Effective mass along ∇x from the ground state's density, in a square lattice with plane group p4

In the infinite continuum, H = −∇² + (∇²√ρ)/√ρ has ground state √ρ, where

ρ = 1 + 0.2 C₁ − 0.1 C₂ − 0.5 C₃
C₁ = cos x + cos y
C₂ = cos(2x + y) + cos(x − 2y)
C₃ = cos 2x cos 2y

For small k along ∇x the lowest band is φ|k|². Bound φ = m/m*, which is also a mean-field condensate's superfluid fraction at this density.

Bounds are rounded outwards (lower ones down, upper ones up). Percentages come from the printed numbers.

For periodic u, the state √ρ exp(iκ(x + u)) has energy κ²J, where J = ⟨ρ|∇(x + u)|²⟩ is a mean over the cell. The best u is exact to order κ², so φ = min J. Subdividing the cell proves 0.29 ≤ ρ ≤ 1.82, so φ ≥ 0.29. By Cauchy–Schwarz, any conserved current also gives a lower bound. A uniform one gives φ ≥ 1/⟨1/ρ⟩ ≥ 0.88, and straight streamlines (Leggett) the mean of each line's harmonic mean, φ ≥ 0.90. At fixed x, ρ averages to 1 + 0.2 cos x, so the best u(x) gives the harmonic mean of that, φ ≤ 0.980.

Any u has a residual r = ∇·ρ∇(x + u), and correcting it would lower J by exactly ⟨r (−∇·ρ∇)⁻¹ r⟩. Replacing ρ there by its extremes puts the minimum between J − R/0.29 and J − R/1.82, where R = ⟨r (−∇²)⁻¹ r⟩. These 29 waves are needed, with −∇²f = tf:

wave | t | mean square
f₁ = sin x | 1 | 1/2
f₂ = sin(2x + y) | 5 | 1/2
f₃ = sin(x − 2y) | 5 | 1/2
f₄ = sin(2x + 2y) | 8 | 1/2
f₅ = sin(2x − 2y) | 8 | 1/2
f₆ = sin y | 1 | 1/2
f₇ = sin(x + y) | 2 | 1/2
f₈ = sin(x − y) | 2 | 1/2
f₉ = sin 2x | 4 | 1/2
f₁₀ = sin(2x − y) | 5 | 1/2
f₁₁ = sin(x + 2y) | 5 | 1/2
f₁₂ = sin 3x | 9 | 1/2
f₁₃ = sin 3y | 9 | 1/2
f₁₄ = sin(3x + y) | 10 | 1/2
f₁₅ = sin(3x − y) | 10 | 1/2
f₁₆ = sin(x + 3y) | 10 | 1/2
f₁₇ = sin(3x + 2y) | 13 | 1/2
f₁₈ = sin(3x − 2y) | 13 | 1/2
f₁₉ = sin(2x + 3y) | 13 | 1/2
f₂₀ = sin(2x − 3y) | 13 | 1/2
f₂₁ = sin 4x | 16 | 1/2
f₂₂ = sin 4y | 16 | 1/2
f₂₃ = sin(4x − y) | 17 | 1/2
f₂₄ = sin(x + 4y) | 17 | 1/2
f₂₅ = sin(4x + 2y) | 20 | 1/2
f₂₆ = sin(4x + 3y) | 25 | 1/2
f₂₇ = sin(3x − 4y) | 25 | 1/2
f₂₈ = sin(4x + 4y) | 32 | 1/2
f₂₉ = sin(4x − 4y) | 32 | 1/2

∇x·∇C₁ = −f₁, ∇x·∇C₂ = −2 f₂ − f₃ and ∇x·∇C₃ = −f₄ − f₅. So u = 0 has r = −0.2 f₁ + 0.2 f₂ + 0.1 f₃ + 0.5 f₄ + 0.5 f₅ and R = 0.2²×(1/2)/1 + 0.2²×(1/2)/5 + 0.1²×(1/2)/5 + 0.5²×(1/2)/8 + 0.5²×(1/2)/8 ≈ 0.05625, giving 0.806 ≤ φ ≤ 0.970, which gains nothing from below. Next vary u in f₁, f₂, f₄ and f₅.

−∇·(C₁∇f₁) = (1/2) f₇ + (1/2) f₈ + f₉
−∇·(C₂∇f₁) = f₅ + (1/2) f₇ + (3/2) f₁₄
−∇·(C₃∇f₁) = (1/4) f₃ + (1/4) f₁₁ + (3/4) f₁₇ + (3/4) f₁₈
−∇·(C₁∇f₂) = 3 f₄ + (3/2) f₇ + 2 f₉ + (7/2) f₁₄
−∇·(C₂∇f₂) = (5/2) f₁₅ + (5/2) f₁₆ + 5 f₂₅
−∇·(C₃∇f₂) = (1/4) f₆ + (3/4) f₁₃ + (7/4) f₂₃ + (11/4) f₂₆
−∇·(C₁∇f₄) = 3 f₂ + 3 f₁₁ + 5 f₁₇ + 5 f₁₉
−∇·(C₂∇f₄) = f₆ + 3 f₁₂ + 5 f₂₄ + 7 f₂₆
−∇·(C₃∇f₄) = 2 f₂₁ + 2 f₂₂ + 4 f₂₈
−∇·(C₁∇f₅) = 3 f₃ + 3 f₁₀ + 5 f₁₈ + 5 f₂₀
−∇·(C₂∇f₅) = f₁ − 3 f₁₃ + 5 f₂₃ + 7 f₂₇
−∇·(C₃∇f₅) = 2 f₂₁ − 2 f₂₂ + 4 f₂₉

With coefficients c₁, c₂, c₄ and c₅, J = 1 + 0.2 c₁ − 0.2 c₂ − 0.5 c₄ − 0.5 c₅ + 0.5 c₁² − 0.1 c₁c₅ + 2.5 c₂² + 0.6 c₂c₄ + 4 c₄² + 4 c₅². Near its minimum, u = −0.19 f₁ + 0.03 f₂ + 0.06 f₄ + 0.06 f₅ has J ≈ 0.9473 and
r = −0.004 f₁ + 0.014 f₂ + 0.04025 f₃ + 0.002 f₄ + 0.001 f₅ + 0.00975 f₆ + 0.0005 f₇ + 0.019 f₈ + 0.026 f₉ − 0.036 f₁₀ − 0.05975 f₁₁ + 0.018 f₁₂ − 0.00675 f₁₃ − 0.0495 f₁₄ + 0.0075 f₁₅ + 0.0075 f₁₆ − 0.13125 f₁₇ − 0.13125 f₁₈ − 0.06 f₁₉ − 0.06 f₂₀ + 0.12 f₂₁ + 0.05625 f₂₃ + 0.03 f₂₄ + 0.015 f₂₅ + 0.08325 f₂₆ + 0.042 f₂₇ + 0.12 f₂₈ + 0.12 f₂₉.
Then R ≈ 0.00385 (its largest parts being 17% from f₁₇, 17% from f₁₈ and 12% from f₂₁), so 0.934 ≤ φ ≤ 0.946. The best u has the symmetry of ∇x·∇ρ, and all such waves up to a cutoff give:

symmetrized waves in u | J ≤ | φ ≥ | φ ≤ | width/(1 − φ) | time
12 with t ≤ 8 | 0.9464 | 0.9358 | 0.9447 | 16% | 1 ms
28 with t ≤ 17 | 0.9441 | 0.9410 | 0.9436 | 4.6% | 1 ms
64 with t ≤ 40 | 0.94320 | 0.94288 | 0.94315 | 0.47% | 2 ms
142 with t ≤ 89 | 0.9430855 | 0.9430802 | 0.9430847 | 0.0079% | 3 ms
316 with t ≤ 200 | 0.94308367 | 0.94308364 | 0.94308367 | 5.3×10⁻⁵% | 7 ms

So 1.06035130 ≤ m*/m ≤ 1.06035134. Second order in ρ − 1 gives 1 − 0.05625, which is provably too high, by about 1.2% of 1 − φ.

Changing the modulation gives:

ρ | second order | certified φ
1 + 0.1 C₁ − 0.05 C₂ − 0.25 C₃ | 0.9859 | [0.9861, 0.9862]
1 − 0.1 C₁ + 0.05 C₂ + 0.25 C₃ | 0.9859 | [0.9850, 0.9851]
1 − 0.1 C₂ − 0.5 C₃ | 0.9638 | [0.9619, 0.9620]
1 + 0.2 C₁ − 0.5 C₃ | 0.9488 | [0.9427, 0.9428]
1 + 0.2 C₁ − 0.1 C₂ | 0.9750 | [0.9745, 0.9746]